Quantum Max Cut on a graph with 11 vertices and 24 edges

On 11 qubits, hᵢⱼ = (1 − SWAPᵢⱼ)/2 projects on a singlet. Bound the top eigenvalue λ of Σ hᵢⱼ over the 24 edges 1–2, 1–3, 1–7, 1–10, 2–3, 2–5, 2–11, 3–4, 3–6, 3–8, 4–5, 4–7, 4–9, 5–6, 5–8, 5–11, 6–7, 6–9, 7–8, 7–10, 8–9, 9–10, 9–11, 10–11.

Bounds are rounded outwards (lower ones down, upper ones up). Percentages come from the printed bounds, and the share of λ that the cut achieves is rounded down.

Any state's score bounds λ from below. A maximum cut, {1,2,4,6,8,10,11} | {3,5,7,9}, misses 1–2, 1–10, 2–11, 10–11, and scores 20/2 as a product state. Singlets on the matching 1–10, 2–11, 3–8, 4–9, 5–6 leave 1/4 on the other edges, and score 5 + 19/4 = 9.75.

From above, a star of d edges has Σh ≤ (d+1)/2, so the positive parts of 2⟨h⟩ − 1 form a fractional matching. Its dual, yᵢ + yⱼ ≥ 1 with y = 1/2 on every vertex, gives λ ≤ (24 + 5.5)/2 = 14.75.

Squares of Hermitian operators are nonnegative, and expand by h² = h and {hᵢⱼ, hᵢₖ} = (hᵢⱼ + hᵢₖ − hⱼₖ)/2. Images are under the 48 symmetries generated by (6 8), (1 2)(5 7)(10 11), (4 6) and (1 11)(3 5)(7 9).
  (5 − 2(h₃,₄ + h₄,₅ + h₄,₇ + h₄,₉))² = 25 − 10(h₃,₄ + h₄,₅ + h₄,₇ + h₄,₉) − 2(h₃,₅ + h₃,₇ + h₃,₉ + h₅,₇ + h₅,₉ + h₇,₉), weight 3, 3 images
  (3 − 2(h₁,₂ + h₁,₃ + h₂,₃))² = 9 − 6(h₁,₂ + h₁,₃ + h₂,₃), weight 5, 4 images
The weighted sum is ≥ 0, with constant 3×3×25 + 4×5×9 = 405. Dropping non-edges, each coefficient of −h should reach 30:
  1–2, 1–10, 2–11, 10–11: 5×6 = 30
  8 edges like 1–3: 5×6 = 30
  12 edges like 3–4: 3×10 = 30
So λ ≤ 405/30 = 13.5.

Diagonalization certifies 12.76385 ≤ λ ≤ 12.76386. Measured from the lower end, the stars are 16% off and these squares 5.8%. At level k of a hierarchy, a semidefinite program finds the best sum of squares of degree-k polynomials in Paulis or swaps:
  Pauli level 1 (9 moments): λ ≤ 19.5001, 53% off
  swap level 1 (82 moments): λ ≤ 13.0724, 2.4% off
  Pauli level 2 (82 moments, 0.1 s): λ ≤ 12.9610, 1.5% off
  swap level 1 plus products of two edges (344 moments, 0.8 s): λ ≤ 12.76386, <0.001% off

Uncertified ⟨h⟩ at swap level 1 (in brackets, the top eigenstate), for one edge of each symmetry class: 0.62 (0.49) on 1–2, 0.41 (0.43) on 1–3, 0.61 (0.61) on 3–4. The relaxation puts 17.776 on the 55 pairs within {1…11}, where a total spin ≥ 1/2 allows (11 − 1)(11 + 3)/8 = 17.5. That constraint alone gives 13.0053, closing 22% of the gap.

Total spin 11/2 scores 0. For each lower total spin S, the top eigenvalue, and its bound from swap level 1 with ⟨hS²⟩ = S(S+1)⟨h⟩ imposed:
  S = 9/2, irrep [10,1], dimension 11 − 1 = 10: x/2 ≈ 4.186, where x² − 11x + 22 = 0; bound 4.187
  S = 7/2, irrep [9,2], dimension 55 − 11 = 44: x/2 ≈ 7.510, where x⁴ − 38x³ + 511x² − 2868x + 5664 = 0; bound 7.615
  S = 5/2, irrep [8,3], dimension 165 − 55 = 110: 10.090; bound 10.260
  S = 3/2, irrep [7,4], dimension 330 − 165 = 165: 11.953; bound 12.095
  S = 1/2, irrep [6,5], dimension 462 − 330 = 132: 12.764; bound 12.991
Only S = 1/2 has a bound reaching λ.

By the printed squares alone, the cut achieves 10/13.5 ≥ 74.0% of λ.